Order of two Bloch levels at k = (1/2, 1/2, 1/2) in a base-centred orthorhombic lattice with space group Cccm

A particle in the infinite continuum has H = −∇² + V, with

V = C₁ − 2 C₂
C₁ = cos x cos y
C₂ = sin x sin y cos z

The coordinates are the phases bᵢ·r of the conventional cell's reciprocal basis, so ∇² = ∂x² + 1.5∂y² + 2∂z², with energies in units of ħ²b₁²/2m. Reciprocal vectors G = (h, j, l) have integer entries with h + j even, and |G|² = h² + 1.5j² + 2l².

At Bloch vector k = (1/2, 1/2, 1/2), sector A is even under (x, y, z) → (−x, −y, −z) and (x, y, −z). Sector B is even under (x, y, −z), and odd under (−x, −y, −z). Bound their lowest levels, E_A and E_B, and Δ = E_B − E_A.

Bounds are rounded outwards (lower ones down, upper ones up). Percentages, and bounds on Δ for this V, come from the printed numbers.

Term by term V ≥ −(1×1 + 2×1) = −3, and subdividing the cell proves V ≥ v = −2.01.

Sector A has symmetrized waves of kinetic energy 1.125, 3.125, 4.125, …, of which 14 are needed.

function | kinetic energy t | mean square
f₁ = cos(x/2 + y/2) cos(z/2) | 1.125 | 1/4
f₂ = cos(3x/2 − y/2) cos(z/2) | 3.125 | 1/4
f₃ = cos(x/2 − 3y/2) cos(z/2) | 4.125 | 1/4
f₄ = cos(x/2 + y/2) cos(3z/2) | 5.125 | 1/4
f₅ = cos(3x/2 + 3y/2) cos(z/2) | 6.125 | 1/4
f₆ = cos(5x/2 + y/2) cos(z/2) | 7.125 | 1/4
f₇ = cos(3x/2 − y/2) cos(3z/2) | 7.125 | 1/4
f₈ = cos(x/2 − 3y/2) cos(3z/2) | 8.125 | 1/4
f₉ = cos(3x/2 + 3y/2) cos(3z/2) | 10.125 | 1/4
f₁₀ = cos(x/2 + 5y/2) cos(z/2) | 10.125 | 1/4
f₁₁ = cos(5x/2 + y/2) cos(3z/2) | 11.125 | 1/4
f₁₂ = cos(x/2 + 5y/2) cos(3z/2) | 14.125 | 1/4
f₁₃ = cos(5x/2 + 5y/2) cos(z/2) | 16.125 | 1/4
f₁₄ = cos(5x/2 + 5y/2) cos(3z/2) | 20.125 | 1/4

C₁f₁ = (1/4) f₁ + (1/4) f₂ + (1/4) f₃ + (1/4) f₅
C₂f₁ = −(1/8) f₁ + (1/8) f₂ + (1/8) f₃ − (1/8) f₄ − (1/8) f₅ + (1/8) f₇ + (1/8) f₈ − (1/8) f₉
Vf₁ = 0.5 f₁ + 0.25 f₄ + 0.5 f₅ − 0.25 f₇ − 0.25 f₈ + 0.25 f₉
C₁f₅ = (1/4) f₁ + (1/4) f₆ + (1/4) f₁₀ + (1/4) f₁₃
C₂f₅ = −(1/8) f₁ − (1/8) f₄ + (1/8) f₆ + (1/8) f₁₀ + (1/8) f₁₁ + (1/8) f₁₂ − (1/8) f₁₃ − (1/8) f₁₄
Vf₅ = 0.5 f₁ + 0.25 f₄ − 0.25 f₁₁ − 0.25 f₁₂ + 0.5 f₁₃ + 0.25 f₁₄

So f₁ has energy θ = 1.125 + 0.5 = 1.625, and squared couplings (after normalization) w₄ = 0.25² = 0.0625, w₅ = 0.5² = 0.25, w₇ = 0.25² = 0.0625, w₈ = 0.25² = 0.0625 and w₉ = 0.25² = 0.0625. Orthogonal to f₁ and f₅, H ≥ t + v ≥ 3.125 − 2.01 = 1.115. So E = 1.114 is a lower bound if the Schur complement of H − E on f₁ and f₅ is nonnegative. Each other function lowers that by at most the product of its couplings over t + v − E, which leaves 1/4 × [[a, b], [b, c]], with
a = 0.511 − 0.0625/2.001 − 0.0625/4.001 − 0.0625/5.001 − 0.0625/7.001 ≥ 0.4427
c = 5.011 − 0.0625/2.001 − 0.0625/8.001 − 0.0625/11.001 − 0.25/13.001 − 0.0625/17.001 ≥ 4.9433
|b| = |0.5 − 0.0625/2.001| ≤ 0.4688
As a > 0 and ac ≥ b², E_A ≥ 1.114. From above, f₁ + u f₅ has energy (1.625 + u + 6.125 u²)/(1 + u²), and u = −0.11 gives E_A ≤ 1.571.

Sector B starts at t = 1.125, 3.125, 4.125, …, of which 14 are needed.

function | t | mean square
g₁ = sin(x/2 + y/2) cos(z/2) | 1.125 | 1/4
g₂ = sin(3x/2 − y/2) cos(z/2) | 3.125 | 1/4
g₃ = sin(x/2 − 3y/2) cos(z/2) | 4.125 | 1/4
g₄ = sin(x/2 + y/2) cos(3z/2) | 5.125 | 1/4
g₅ = sin(3x/2 + 3y/2) cos(z/2) | 6.125 | 1/4
g₆ = sin(5x/2 + y/2) cos(z/2) | 7.125 | 1/4
g₇ = sin(3x/2 − y/2) cos(3z/2) | 7.125 | 1/4
g₈ = sin(x/2 − 3y/2) cos(3z/2) | 8.125 | 1/4
g₉ = sin(3x/2 + 3y/2) cos(3z/2) | 10.125 | 1/4
g₁₀ = sin(x/2 + 5y/2) cos(z/2) | 10.125 | 1/4
g₁₁ = sin(5x/2 + y/2) cos(3z/2) | 11.125 | 1/4
g₁₂ = sin(x/2 + 5y/2) cos(3z/2) | 14.125 | 1/4
g₁₃ = sin(5x/2 + 5y/2) cos(z/2) | 16.125 | 1/4
g₁₄ = sin(5x/2 + 5y/2) cos(3z/2) | 20.125 | 1/4

C₁g₁ = −(1/4) g₁ + (1/4) g₂ − (1/4) g₃ + (1/4) g₅
C₂g₁ = (1/8) g₁ + (1/8) g₂ − (1/8) g₃ + (1/8) g₄ − (1/8) g₅ + (1/8) g₇ − (1/8) g₈ − (1/8) g₉
Vg₁ = −0.5 g₁ − 0.25 g₄ + 0.5 g₅ − 0.25 g₇ + 0.25 g₈ + 0.25 g₉
C₁g₅ = (1/4) g₁ + (1/4) g₆ + (1/4) g₁₀ + (1/4) g₁₃
C₂g₅ = −(1/8) g₁ − (1/8) g₄ + (1/8) g₆ + (1/8) g₁₀ + (1/8) g₁₁ + (1/8) g₁₂ − (1/8) g₁₃ − (1/8) g₁₄
Vg₅ = 0.5 g₁ + 0.25 g₄ − 0.25 g₁₁ − 0.25 g₁₂ + 0.5 g₁₃ + 0.25 g₁₄

Here θ = 1.125 − 0.5 = 0.625, and w₄ = 0.25² = 0.0625, w₅ = 0.5² = 0.25, w₇ = 0.25² = 0.0625, w₈ = 0.25² = 0.0625 and w₉ = 0.25² = 0.0625. Keeping g₁ and g₅, with E = 0.518 below 3.125 − 2.01:
a = 0.107 − 0.0625/2.597 − 0.0625/4.597 − 0.0625/5.597 − 0.0625/7.597 ≥ 0.0499
c = 5.607 − 0.0625/2.597 − 0.0625/8.597 − 0.0625/11.597 − 0.25/13.597 − 0.0625/17.597 ≥ 5.5483
|b| = |0.5 + 0.0625/2.597| ≤ 0.5241
As a > 0 and ac ≥ b², E_B ≥ 0.518. From above, g₁ + u g₅ has energy (0.625 + u + 6.125 u²)/(1 + u²), and u = −0.09 gives E_B ≤ 0.580.

So far −1.053 ≤ Δ ≤ −0.534, which already puts B lower. Now let P project on a sector's n functions of least kinetic energy, listed above or not. Ritz's upper bound ignores the rest. Schur's lower bound keeps the couplings to them, but lowers V to −2.01 among them. Aronszajn's lowers W = V + 2.01 ≥ 0 to WP(PWP)⁻¹PW, and also bounds the second level, which Temple's inequality needs.

sector | n | Ritz (upper) | Schur | Aronszajn | Temple | (upper − best lower)/splitting | time
A | 1 | 1.63 | 1.11 | 1.11 | no bound | 53% | 5 ms
A | 3 | 1.63 | 1.45 | 1.46 | 1.18 | 17% | 5 ms
A | 7 | 1.545 | 1.521 | 1.521 | 1.445 | 2.4% | 5 ms
A | 17 | 1.52803 | 1.52748 | 1.52749 | 1.52245 | 0.055% | 6 ms
A | 41 | 1.5275577 | 1.5275549 | 1.5275549 | 1.5275054 | 0.00028% | 10 ms
B | 1 | 0.63 | 0.49 | 0.50 | −0.40 | 13% | 5 ms
B | 3 | 0.63 | 0.49 | 0.50 | 0.37 | 13% | 5 ms
B | 7 | 0.555 | 0.533 | 0.534 | 0.493 | 2.1% | 5 ms
B | 17 | 0.53873 | 0.53832 | 0.53833 | 0.53613 | 0.040% | 7 ms
B | 41 | 0.5383737 | 0.5383710 | 0.5383710 | 0.5383429 | 0.00027% | 10 ms

Hence −0.9891867 ≤ Δ ≤ −0.9891812, and B is lower. Among all the levels at this k (uncertified), E_A is band 4 and E_B is band 1.

First-order perturbation theory gives Δ = −1. Second order gives 1.625 − 0.0625/4 − 0.25/5 − 0.0625/6 − 0.0625/7 − 0.0625/9 ≈ 1.5331 for A, which is provably too high, by about 0.56% of |Δ|. For B it gives 0.625 − 0.0625/4 − 0.25/5 − 0.0625/6 − 0.0625/7 − 0.0625/9 ≈ 0.5331, which is provably too low, by about 0.53% of |Δ|.

With λV in place of V, second order predicts Δ ≈ −λ.

λ | predicted | certified Δ
−1 | 1.00 | [0.989, 0.990]
0.25 | −0.250 | [−0.250, −0.249]
0.5 | −0.500 | [−0.499, −0.498]
1 | −1.00 | [−0.990, −0.989]
2 | −2.00 | [−1.92, −1.91]
4 | −4.00 | [−2.58, −2.57]